The Neumann gap of a decomino

· · A B C ·
· D E F G H
I J · · · ·

With ∂ψ/∂n = 0 on the boundary of these 10 unit squares, the continuum −∇² has λ₁ = 0. Bound λ₂. Where does the comparison with a graph lose?

Bounds are rounded outwards (lower ones down, upper ones up). Widths come from the printed bounds.

Let m be the mean of ψ on a square. Over adjacent pairs, Σ(m − m′)² ≤ ∫|∇ψ|², and the variance within the squares is at most ∫|∇ψ|²/π². Adding the variances between and within them gives 1/λ₂ ≤ 1/a + 1/π², where a is the gap of the squares' graph Laplacian.

Dropping BF and CG leaves a tree. Join every pair of squares by its path. By Cauchy–Schwarz, 10/a is at most the largest total length of the paths through one link.

link | smaller side | sizes | each side's summed distances to it | total length
AE | ABC | 3, 7 | 3, 12 | 3×7 + 7×3 + 3×12 = 78
DE | DIJ | 3, 7 | 3, 12 | 3×7 + 7×3 + 3×12 = 78
EF | FGH | 3, 7 | 3, 12 | 3×7 + 7×3 + 3×12 = 78
AB | BC | 2, 8 | 1, 19 | 2×8 + 8×1 + 2×19 = 62
DJ | IJ | 2, 8 | 1, 19 | 2×8 + 8×1 + 2×19 = 62
FG | GH | 2, 8 | 1, 19 | 2×8 + 8×1 + 2×19 = 62
BC | C | 1, 9 | 0, 27 | 9 + 27 = 36
GH | H | 1, 9 | 0, 27 | 9 + 27 = 36
IJ | I | 1, 9 | 0, 27 | 9 + 27 = 36

So a ≥ 5/39 and λ₂ ≥ 0.126. The full Laplacian has the diagonal (2, 3, 2, 2, 3, 3, 3, 1, 1, 2). With 0.199 taken off it, the pivots are 1.80, 2.25, 1.36, 1.80, 1.51, 1.04, −0.092, 11.6, 0.801, 0.0026. Only G's is negative, so a > 0.199 and λ₂ ≥ 0.195. From above, try a bilinear ψ with these corner values:

  ·   ·  −1  −4 −10 −12   ·
  ·  13   5  −3 −10 −15 −18
 23  18  12  −2 −10 −16 −18
 23  21  19   ·   ·   ·   ·

Summed from A to J, ∫|∇ψ|² = (280 + 256 + 96 + 514 + 858 + 340 + 184 + 40 + 96 + 262)/6 = 1463/3, ∫ψ² = (154 + 1768 + 5016 + 5440 + 744 + 1576 + 5944 + 10120 + 16302 + 11152)/36 = 14554/9 and ∫ψ = −5/4. Without its mean, ψ gives λ₂ ≤ 0.302. On triangles of diameter h, Crouzeix–Raviart elements with Liu's correction, and conforming linear ones, give these lower and upper bounds:

h | edges | lower | upper | width/upper | time
1 | 69 | 0.232 | 0.304 | 24% | 5 ms
1/2 | 258 | 0.250 | 0.278 | 10% | 9 ms
1/4 | 996 | 0.258 | 0.269 | 4.1% | 20 ms
1/8 | 3912 | 0.2611 | 0.2654 | 1.6% | 0.1 s (also bounding λ₃ to λ₆)

Test each step on an accurate normalized trial state, of energy 0.2632 (uncertified). Its Σ(m − m′)² is 0.204, which is 78% of that energy. Its means carry 98.1% of the norm, and their Rayleigh quotient on the graph is 0.208, against a ≈ 0.200. The largest jumps in m are 0.24 at DE, 0.21 at EF, 0.16 at DJ and 0.14 at FG.